The low levels of Li₂H₆¹¹⁺ as a piece of the triangular lattice

Nuclei 1–8, of charges 1, 3, 1, 1, 1, 1, 3, 1, are fixed in the xy plane at (0,1), (1,0), (1,2), (2,1), (2,3), (3,2), (3,4) and (4,3), with x in units of 0.4 and y in units of 0.4√3. An electron in ℝ³, at distances r₁, …, r₈ from them, has H = −½Δ − 1/r₁ − 3/r₂ − 1/r₃ − 1/r₄ − 1/r₅ − 1/r₆ − 3/r₇ − 1/r₈ in atomic units. Which levels lie below −6.125, and in what order?

Bounds are rounded outwards (lower ones down, upper ones up). Gaps come from the printed bounds.

The point group C₂h makes the sites within {1,8}, {2,7}, {3,6} and {4,5} equivalent. Its 4 symmetry sectors are named here by a function that belongs to each, about the centroid, (s) being the invariant one. The second level of (s) is called 2(s). One s orbital on each of the 8 sites spans 4×(s) and 4×(x), and the 24 p orbitals span 8×(s), 8×(x), 4×(z) and 4×(xz).

The table gives the distances Rᵢⱼ and, from their unrounded values, the potential of the other charges Zⱼ and ⟨H⟩ (rounded up) in each nucleus's own 1s orbital.
site | to 1 | to 2 | to 3 | to 4 | to 5 | to 6 | to 7 | to 8 | Σ Zⱼ/Rᵢⱼ | 1s energy
1 | 0 | 0.8 | 0.8 | 0.8 | 1.6 | 1.39 | 2.4 | 2.12 | 9.32 | −7.31
2 | 0.8 | 0 | 1.39 | 0.8 | 2.12 | 1.6 | 2.88 | 2.4 | 5.78 | −10.2
3 | 0.8 | 1.39 | 0 | 0.8 | 0.8 | 0.8 | 1.6 | 1.39 | 9.76 | −7.81
4 | 0.8 | 0.8 | 0.8 | 0 | 1.39 | 0.8 | 2.12 | 1.6 | 10.3 | −7.80

By Birman–Schwinger, the levels below −(3.5)²/2 are as many as the eigenvalues above 3.5 of Σ ZᵢPᵢₙ/n, where Zᵢ is site i's charge and Pᵢₙ projects on its shell n of Sturmians (hydrogen orbitals with exponent 3.5) in the inner product of −½Δ + 6.125. Past shell N, replacing 1/n by 0 can only lower that count, and by 1/(N+1) only raise it. The larger count is finite once 12/(N+1) < 3.5, from N = 3 on. Interval arithmetic gives these numbers of levels in each sector, and of states in all:
N | (s) | (x) | (z) | others | states | time
2 | ≥1 | ≥1 | ≥0 | ≥0 | ≥2 | 10 ms
3 | 2–7 | 1–7 | 0–2 | 0–1 | 3–17 | 40 ms
4 | 2–5 | 1–4 | 0–1 | 0–1 | 3–11 | 50 ms
6 | 2–3 | 2–3 | 1 | 0 | 5–7 | 0.1 s
8 | 3 | 3 | 1 | 0 | 7 | 0.4 s
So exactly 7 states, not counting spin, lie below −6.125.

Moving the exponent from 3.5 until a count changes encloses each level E.
level | N=4 (0.3 s) | N=6 (0.4 s) | N=10 (3.7 s) | functions | last gap/(−E)
1(s) | [−12.7, −9.3] | [−11.5, −10.3] | [−11.01, −10.79] | 880 | 2%
2(s) | [−10.1, −7.1] | [−9.58, −8.06] | [−9.26, −8.96] | 880 | 3%
3(s) | [−7.40, −4.39] | [−6.63, −5.80] | [−6.449, −6.357] | 880 | 1%
1(x) | [−12.7, −8.3] | [−11.3, −9.5] | [−10.77, −10.41] | 880 | 3%
2(x) | [−8.68, −6.06] | [−7.84, −7.13] | [−7.54, −7.41] | 880 | 2%
3(x) | [−7.77, −4.62] | [−7.33, −5.80] | [−7.11, −6.82] | 880 | 4%
1(z) | [−7.09, −5.63] | [−6.78, −6.54] | [−6.733, −6.714] | 660 | 0.3%
Of 15 pairs of levels in different sectors, these columns order 6, 10 and 15. N = 10 proves 1(s) < 1(x) < 2(s) < 2(x) < 3(x) < 1(z) < 3(s).

The first excitation, to 1(x), costs between 0.0200 and 0.600.

With all lengths times 0.5, N = 10 gives 1(s) in [−18.050, −18.005], 1(x) in [−15.71, −15.58], 2(s) in [−11.37, −11.18], 2(x) in [−10.649, −10.631], 3(x) in [−7.078, −7.026], 1(z) in [−9.9651, −9.9571] and 3(s) in [−7.916, −7.870]. So on the way 3(x) crosses 1(z) and 3(x) crosses 3(s).